A lower bound from overlapping impurity models for a 15-site piece of the square lattice in the Hubbard model

The sites, with one orbital each, lie on a square grid:

 1   2
 3   4   5   6   7
 8   9      10  11  12
            13  14  15

The 19 nearest-neighbour bonds are 1–2, 3–4–5–6–7, 8–9, 10–11–12, 13–14–15, 1–3, 2–4, 3–8, 4–9, 6–10, 7–11, 10–13, 11–14 and 12–15. The Hamiltonian is H = −t Σ hᵢⱼ + Σ εᵢnᵢ + U Σ nᵢ↑nᵢ↓, where hᵢⱼ = Σσ (c†ᵢσ cⱼσ + h.c.) hops along a bond. Here t = 1 and U = 2, so energies are in units of t. The site energy εᵢ is −3 on site 10, and 0 elsewhere.

We bound E₀, the lowest energy of this finite lattice model with 14 electrons, by writing H as small impurity models plus free electrons.

Bounds are rounded outwards (lower ones down, upper ones up). Gaps and their percentages come from the printed numbers.

The one-electron levels are −3.983, −2.543, −1.942, −1.361, −1, −0.796, −0.454, −0.234, 0.237, 0.724, 0.802, 1, 1.537, 2.438 and 2.574, so 14 free electrons close a shell below a gap of 0.220. The best determinant found, which breaks spin symmetry with |n↑ − n↓| up to 0.46, gives −17.262 and a matrix-product state of bond dimension 320 gives E₀ ≤ −18.064. The difference, 0.802, serves as the correlation energy.

Let P be the spin-summed density matrix of free electrons at a temperature τ. For τ = 0.5, the best of seven tried for single sites, the chemical potential is −0.30 and the occupations, each rounded from its full value, are over 1.99, 1.98, 1.93, 1.79, 1.61, 1.46, 1.16, 0.94, 0.51, 0.23, 0.20, 0.14, 0.05 and 0.01 (×2). In P, site i is tied to just one other orbital, its bath fᵢ ∝ Σ Pᵢⱼcⱼ over j ≠ i. Since 2n↑n↓ = (n − 1)² + (n − 1), we take from H, for each site, the two-orbital piece (nᵢ − 1)² − vΣσ(c†ᵢσfᵢσ + h.c.) + a(nᵢ − 1) + b(Σσ f†ᵢσfᵢσ − 1), with fᵢ normalized. What remains has no interaction, and the lowest energies of all the parts add up to a lower bound, although the fᵢ overlap. A piece's lowest energy is taken over all electron numbers. Below, fᵢ is row i of 100P, rounded and without its smallest entries, for the first of the equivalent sites; v, a and b are tuned; and the slack is the piece's mean in the symmetry-averaged trial state less its bound.

sites | fᵢ ∝ | v | a | b | energy ≥ | slack
1, 8 | 54c₂ + 48c₃ − 20c₉ − 12c₅ + 6c₄ − 3c₆ | 0.54 | 0.53 | 0.24 | −0.7047 | 0.073
2, 9 | 54c₁ + 43c₄ − 20c₈ + 8c₃ − 6c₆ + 4c₅ | 0.39 | 0.58 | 0.26 | −0.4434 | 0.100
3 | 48c₁ + 48c₈ + 28c₄ + 8c₂ + 8c₉ − 3c₆ | 0.31 | 0.58 | 0.19 | −0.3199 | 0.136
4 | 49c₅ + 43c₂ + 43c₉ + 28c₃ + 6c₁ − 6c₇ + 6c₈ + 5c₆ − 3c₁₀ | 0.43 | 0.53 | 0.3 | −0.5037 | 0.112
5 | 54c₆ + 49c₄ − 12c₁ − 12c₈ − 10c₁₁ + 8c₇ − 6c₁₀ + 4c₂ + 4c₉ + 4c₁₅ | 0.44 | 0.53 | 0.23 | −0.5274 | 0.073
6 | 54c₅ + 50c₇ + 27c₁₀ − 10c₁₄ − 7c₁₂ − 7c₁₃ − 6c₂ − 6c₉ + 5c₄ − 3c₁ − 3c₃ − 3c₈ | 0.46 | 0.66 | 0.33 | −0.5658 | 0.085
7 | 50c₆ + 49c₁₁ − 14c₁₃ − 12c₁₀ − 11c₁₅ + 8c₅ − 6c₄ + 5c₁₂ + 4c₁₄ | 0.38 | 0.53 | 0.26 | −0.4220 | 0.098
10 | 33c₁₃ + 27c₆ + 22c₁₁ − 12c₇ − 11c₁₄ − 10c₁₅ − 6c₅ − 3c₄ − 3c₁₂ | 0.12 | −0.86 | 0.2 | −0.2077 | 0.062
11 | 49c₇ + 44c₁₂ + 34c₁₄ + 22c₁₀ − 10c₅ + 10c₁₅ | 0.37 | 0.57 | 0.25 | −0.4125 | 0.132
12 | 53c₁₅ + 44c₁₁ − 17c₁₃ + 9c₁₄ − 7c₆ + 5c₇ − 3c₁₀ | 0.31 | 0.59 | 0.19 | −0.3214 | 0.129
13 | 54c₁₄ + 33c₁₀ − 17c₁₂ − 14c₇ − 7c₆ + 7c₁₅ | 0.38 | 0.76 | 0.25 | −0.4572 | 0.090
14 | 54c₁₃ + 46c₁₅ + 34c₁₁ − 11c₁₀ − 10c₆ + 9c₁₂ + 4c₇ | 0.43 | 0.51 | 0.31 | −0.5015 | 0.122
15 | 53c₁₂ + 46c₁₄ − 11c₇ − 10c₁₀ + 10c₁₁ + 7c₁₃ + 4c₅ | 0.38 | 0.67 | 0.25 | −0.4389 | 0.088

The 15 pieces add up to at least −6.9742. H's one-body matrix less theirs has eigenvalues e = −3.4176, −2.4210, −1.8540, −1.2801, −0.8819, −0.8816, −0.7467, −0.7455, −0.7422, −0.7243, −0.7189, −0.6841, −0.3258, 0.6081 and 0.7655, and the remainder is Σ e(n − 1) over those orbitals, plus Σεᵢ + (U/2)(14 − 15) = −4. With 14 electrons Σ e(n − 1) is at least −8.916, so E₀ ≥ −4 − 8.916 − 6.9742 = −19.8902. The 15 pieces' slacks add up to 1.473, which is 81% of the 1.8262 between this and the upper bound. The pieces take so much hopping that the gap at the Fermi level shrinks from 0.220 to almost nothing in the remainder.

With P unrounded, τ sets how far the baths reach. A piece can also be a bond with its baths (orthogonalized to it and each other), any one-body terms and tuned shares of U. Each bound is found and verified in about 0.2 s for sites and 1.6 s for bonds, and gaps are shares of the correlation energy.

τ | neighbours' share of Σ Pᵢⱼ², i ≠ j | E₀ ≥ from 15 sites | gap | E₀ ≥ from 19 bonds | gap
0.1 | 81% | −20.250 | 273% | −19.249 | 148%
0.2 | 84% | −19.998 | 241% | −19.116 | 131%
0.3 | 87% | −19.920 | 231% | −19.033 | 121%
0.5 | 92% | −19.873 | 226% | −18.949 | 110%
0.7 | 95% | −19.970 | 238% | −18.930 | 108%
1 | 98% | −20.174 | 263% | −18.938 | 109%
2 | 99.7% | −20.493 | 303% | −19.013 | 118%

Without baths, the bounds and gaps are −22.713 (580%) for sites, −21.587 (439%) for bonds, −20.518 (306%) for triples and −19.356 (161%) for connected sets of four. At best, −18.930 ≤ E₀ ≤ −18.064. At other U, the best of those temperatures give:

U | best determinant | E₀ ≤ | τ | E₀ ≥ from sites | gap | τ | E₀ ≥ from bonds | gap
0.5 | −22.386 | −22.443 | 0.1 | −22.788 | 605% | 0.1 | −22.582 | 244%
1 | −20.626 | −20.855 | 0.3 | −21.662 | 352% | 0.3 | −21.238 | 167%
4 | −12.422 | −14.092 | 0.7 | −17.368 | 196% | 1 | −15.531 | 86%
8 | −8.724 | −10.339 | 2 | −14.593 | 263% | 2 | −12.333 | 123%